A Delsarte–Yudin test of the axes through an eigenspace embedding of the point graph of a generalized quadrangle of order (4, 2) as a ground state of exp(−4r²) on ℝP²³

N = 45 undirected axes in ℝ²⁴ act as classical particles. Two at an angle θ have the distance r = sin θ. The energy E sums exp(−4r²) over all 990 pairs, and E₀ is its minimum. The candidate is the axes through the vertices of the point graph of a generalized quadrangle of order (4, 2), which is distance-regular with intersection array {12, 8; 1, 3}, projected on the eigenspace −3 of its adjacency matrix and normalized.

Bounds are rounded outwards (lower ones down, upper ones up). Unlike other decimals, differences from a bound (also as percentages) use its printed value.

A vertex has 12, 32 others at graph distances 1, 2. The eigenvalue equation for the inner products t_i at distance i reads 12t₁ = −3, 1 + 3t₁ + 8t₂ = −3t₁, so they are −1/4, 1/16. Their squares sum to 15/8 over all vertices, which confirms the dimension 45/(15/8) = 24. For axes these inner products are squared.

With t = cos²θ, a pair has f(t) = exp(4t − 4). The zonal polynomials of ℝP²³ are P₁ = (24t − 1)/23, P₂ = (728t² − 156t + 3)/575, P₃ = (1792t³ − 840t² + 84t − 1)/1035, … Decimals are calculated from unrounded values, and then rounded.
t | partners n | f | P₁ | P₂ | P₃
1/256 | 32 | 0.0186041 | −29/736 | 787/188416 | −997/1507328
1/16 | 12 | 0.0235177 | 1/46 | −5/736 | 1/736
So E/N = ½ Σ n f = 0.438772. The candidate's structure factors S_k = 1 + Σ n P_k are S₁ = 0, S₂ = 6195/5888, S₃ = 46875/47104, so it's a 1-design. Any configuration's S_k are sums of squares, and for h = Σ c_k P_k,
2E/N = 45c₀ − h(1) + Σ n (f − h) + Σ_(k≥1) c_k S_k.
A bound needs h ≤ f and c₁, c₂, … ≥ 0.

Interpolating f at its own 1/256, 1/256, 1/16, 1/16 gives Newton coefficients 0.0186041, 0.0744163, 0.161175, 0.223422, and h = 0.0222597 + 0.111559 P₁ + 0.197612 P₂ + 0.129041 P₃. It proves E₀/N ≥ 0.2706, and misses the candidate by (c₂S₂ + c₃S₃)/2 ≈ 0.168.

With S₁ = 0 the 44 partners have the mean t = 7/352, so Jensen's inequality suggests a tangent nearby. At t = 1/50, f = 0.0198411 and f′ = 0.0793644, so the tangent is h = 0.0215607 + 0.0760575 P₁. The slack f − h = (t − 1/50)² f⁽²⁾(ξ)/2 is nonnegative, like every derivative of f. Hence E₀/N ≥ (45c₀ − h(1))/2 ≈ (45 × 0.0215607 − 0.0976182)/2, and
0.43630 ≤ E₀/N ≤ 0.43878.

These bounds differ by 0.00248, which is 4.8% of the 0.0516 saved over random positions. Of the slack, 26.1% comes from t = 1/256 and 73.9% from t = 1/16. The candidate is not a ground state: numerical descent reaches a verified E/N ≤ 0.43646, which is below the candidate's E/N by 0.00231, or 93% of the gap. So 0.43630 ≤ E₀/N ≤ 0.43646.